Certified bond orders and charges of a C₁₀H₁₀ dication with one pentagon in the Pariser–Parr–Pople model

The neutral parent is C₁₀H₁₀, with the SMILES C=CC1=CC=C(C=C)C1=C. Its 10 carbons, numbered in that order, have one π orbital each, and the 10 bonds are 1–2–…–8, 9–10, 3–9 and 6–9. The Hamiltonian is H = −t Σ hᵢⱼ + U Σ nᵢ↑nᵢ↓ + Σ Vᵢⱼ(nᵢ − 1)(nⱼ − 1), where hᵢⱼ = Σσ (c†ᵢσ cⱼσ + h.c.) hops along a bond. Here t = 2.4 eV and U = 11.26 eV. The geometry is idealized as flat, with bonds of 1.4 Å, regular rings, radial bonds from the rings and 120° angles in the chains; 1–2–3–9 and 9–6–7–8 are trans. The last sum has each pair of atoms once. At r Å apart, Vᵢⱼ is Ohno's form U/√(1 + (Ur/14.4)²) rounded to 0.01 eV, which at the shortest distances gives 7.59 eV at 1.40 Å, 5.54 eV at 2.265 Å and 5.25 eV at 2.425 Å.

Consider the lowest state of this finite lattice model with eight π electrons and total spin S = Sᶻ = 0, or the equal mixture if there are several. We bound its expectation values of 12 local operators X, such as h₉,₁₀, n₉, n₁↑n₁↓ and S₄·S₅. A bond's order is ⟨hᵢⱼ⟩/2.

Bounds are rounded outwards (lower ones down, upper ones up, after a tiny safety margin that can shift even round values). Ratios and percentages come from the printed numbers.

The Hückel levels are −5.592, −3.677, −2.400 (twice), −0.834, 0.484, 2.400 (twice), 4.511 and 5.108 eV, so eight free electrons close a shell below a gap of 1.566 eV. A Lanczos vector of spin 0 over 44,100 determinants shows that the lowest singlet has ⟨H⟩ ≤ −20.2148 eV, against −19.0195 eV for the best determinant found, a correlation energy of 1.1953 eV. So that singlet's ⟨X⟩ lies between the least and greatest values over all moments that obey its ceiling on ⟨H⟩, make ⟨A†B⟩ a positive semidefinite matrix, and have ⟨A†Z⟩ = 0 for Z = Σnᵢ − 8 and the total Sᶻ and S⁺. They are also invariant under spin rotations and the symmetry (1↔8, 2↔7, 3↔6, 4↔5). A and B run over 1, cᵢσ, nᵢ, nᵢ↑nᵢ↓, cᵢ↑cᵢ↓ and the spins Sᵢ and the families below, together with adjoints, spin-rotated images and i ↔ j.

level | added | moments | ⟨H⟩ ≥ | room under the ceiling | room/correlation energy | seconds for all X
1 | nᵢ↓cᵢ↑ on the 10 atoms | 254 | −24.3921 | 4.1773 | 349% | 2.9
2 | c†ᵢσ cⱼσ′ and cᵢσ cⱼσ′ on the 10 bonds | 544 | −21.9694 | 1.7546 | 147% | 13
3 | Sᶻᵢcⱼ↑ + S⁻ᵢcⱼ↓ on the 10 bonds; nᵢcⱼ↑ on the 10 bonds; c†ⱼ↓cᵢ↑cᵢ↓ on the 10 bonds | 1624 | −20.8394 | 0.6246 | 52% | 160
4 | stationarity conditions, ⟨[H, A†B]⟩ = 0, true of any eigenstate, for A and B of the form cᵢ↑ or nᵢ↓cᵢ↑ | 1707 | −20.8389 | 0.6241 | 52% | 180

Each end of each interval on ⟨X⟩ has its own verified certificate.

X | free electrons | level 1 | level 2 | level 3 | level 4 | symmetry-averaged trial state
h₁₂ | 1.456 | [0.15, 1.93] | [0.70, 1.75] | [0.948, 1.600] | [0.972, 1.514] | 1.319
h₂₃ | 1.171 | [−0.11, 1.88] | [0.57, 1.63] | [0.826, 1.491] | [0.837, 1.464] | 1.226
h₃₄ | 0.853 | [−0.31, 1.89] | [0.27, 1.59] | [0.441, 1.303] | [0.448, 1.294] | 0.803
h₃₉ | 0.826 | [−0.34, 1.41] | [0.28, 1.28] | [0.452, 1.116] | [0.491, 1.101] | 0.775
h₉,₁₀ | 1.573 | [−0.59, 2.01] | [0.40, 1.92] | [0.918, 1.815] | [0.966, 1.718] | 1.509
h₉,₁₀ − h₃₉ | 0.747 | [−1.76, 2.20] | [−0.73, 1.59] | [−0.120, 1.322] | [−0.048, 1.192] | 0.734
n₁ | 0.604 | [0.03, 1.19] | [0.16, 0.99] | [0.281, 0.799] | [0.416, 0.682] | 0.511
n₉ | 1.034 | [0.12, 1.90] | [0.39, 1.65] | [0.694, 1.473] | [0.825, 1.277] | 1.149
n₁↑n₁↓ | 0.091 | [−0.01, 0.36] | [−0.001, 0.181] | [−0.001, 0.107] | [0.000, 0.079] | 0.023
n₉↑n₉↓ | 0.267 | [−0.01, 0.90] | [0.00, 0.69] | [0.071, 0.540] | [0.113, 0.427] | 0.301
S₃·S₉ | −0.064 | [−0.68, 0.68] | [−0.40, 0.17] | [−0.226, 0.037] | [−0.225, 0.035] | −0.067
S₄·S₅ | −0.222 | [−0.74, 0.74] | [−0.63, 0.18] | [−0.529, −0.010] | [−0.522, −0.010] | −0.325

Level 2 proves that atom 1 has a positive π charge. Level 4 proves that the interaction lowers ⟨n₁↑n₁↓⟩. No level proves that bond 9–10 has a higher order than 3–9, that the interaction lowers ⟨S₄·S₅⟩ or that atom 9 has a negative π charge, as in the trial state. Subtracting level 4's intervals of h₉,₁₀ and h₃₉ would give [−0.135, 1.227], 1.10 times as wide as bounding the difference itself. Stationarity narrows the intervals by 1% for S₃·S₉ up to 49% for n₁.

A worse trial state raises the ceiling. At level 3 the interval for h₃₉ then grows like this:

ceiling raised by | room | interval | width/√room
0 | 0.6246 | [0.452, 1.116] | 0.84
0.6 | 1.2246 | [0.275, 1.209] | 0.84
2 | 2.6246 | [−0.043, 1.327] | 0.85
9 | 9.6246 | [−0.986, 1.415] | 0.77

From the first row to the third, the width goes as the room to the power 0.50, near the ½ expected if the least energy at fixed ⟨X⟩ is quadratic in ⟨X⟩.